The saturation field of the spin-½ Heisenberg chain of corner-sharing pentagons

Each cell n ∈ ℤ has spins aₙ, bₙ, cₙ and dₙ of length ½ (ħ = 1), and

H = H₀ − h Sᶻ_total, with H₀ = Σₙ [aₙ·bₙ + bₙ·dₙ + dₙ·aₙ₊₁ − aₙ·cₙ − cₙ·aₙ₊₁].

Bracket h_sat, the least h at which the polarized state is a ground state.

Bounds are rounded outwards (lower ones down, upper ones up), but values after ≈ are rounded to the nearest.

The polarized state has ⟨H₀⟩ = 3 × 1/4 − 2 × 1/4 = 0.25 per cell. A magnon (one spin lowered by a step) of momentum k costs an eigenvalue of h + T, where the Hermitian matrix T has

T_aa = 0, T_bb = −1, T_cc = 1, T_dd = −1, T_ab = 0.5, T_ac = −0.5 (1 + e^(−ik)), T_ad = 0.5 e^(−ik), T_bc = 0, T_bd = 0.5, T_cd = 0.

With u = cos k, det(h + T) = h⁴ − h³ − 0.5uh² − 2.25h² + 1.25uh + 1.75h − 0.125u + 0.125. This is h(h − 1.5)(h² + 0.5h − 2) at k = 0 and (h + 1)(h − 0.5)(h² − 1.5h − 0.5) at k = π. Over all k, the largest root in h occurs at k = π. Below it a magnon lowers the energy, so h_sat ≥ h₁ = (3 + √17)/4 ≈ 1.780776.

For each spin let ν = ½ − Sᶻ and β = S⁺. Then, summing the quadratic form over sites, H = const + β†(h + T)β + V, with

V = Σₙ [ν(aₙ)ν(bₙ) + ν(bₙ)ν(dₙ) + ν(dₙ)ν(aₙ₊₁) − ν(aₙ)ν(cₙ) − ν(cₙ)ν(aₙ₊₁)].

Magnons attract through ν(aₙ)ν(cₙ) and ν(cₙ)ν(aₙ₊₁), so h₁ might not suffice.

From above, H is the sum of the translates of

K = a₁·b₁ + b₁·d₁ + d₁·a₂ − a₁·c₁ − c₁·a₂ − h[(1/2) (aᶻ₁ + aᶻ₂) + bᶻ₁ + cᶻ₁ + dᶻ₁],

whose polarized state lies below all its states with 1, 2, 3 and 4 magnons beyond h ≈ 1.78078, 1.322, 0.854 and 0.544 respectively (no larger number needs more than the highest of these), so h_sat ≤ 1.78078.

So 1.78077 ≤ h_sat ≤ 1.78078, which is within 0.00001 of h₁.

With coupling g on aₙ·cₙ + cₙ·aₙ₊₁, the cluster a₁…c₂ confirms each h₁ as h_sat to 0.00001:

g | h₁ | reached at
−0.25 | (9 + √41)/8 ≈ 1.9254 | k = π
−0.5 | (2 + √3)/2 ≈ 1.8660 | k = π
−1.5 | (1 + √6)/2 ≈ 1.7247 | k = π
−2 | (1 + √33)/4 ≈ 1.6861 | k = π
−3 | (−1 + √57)/4 ≈ 1.6375 | k = π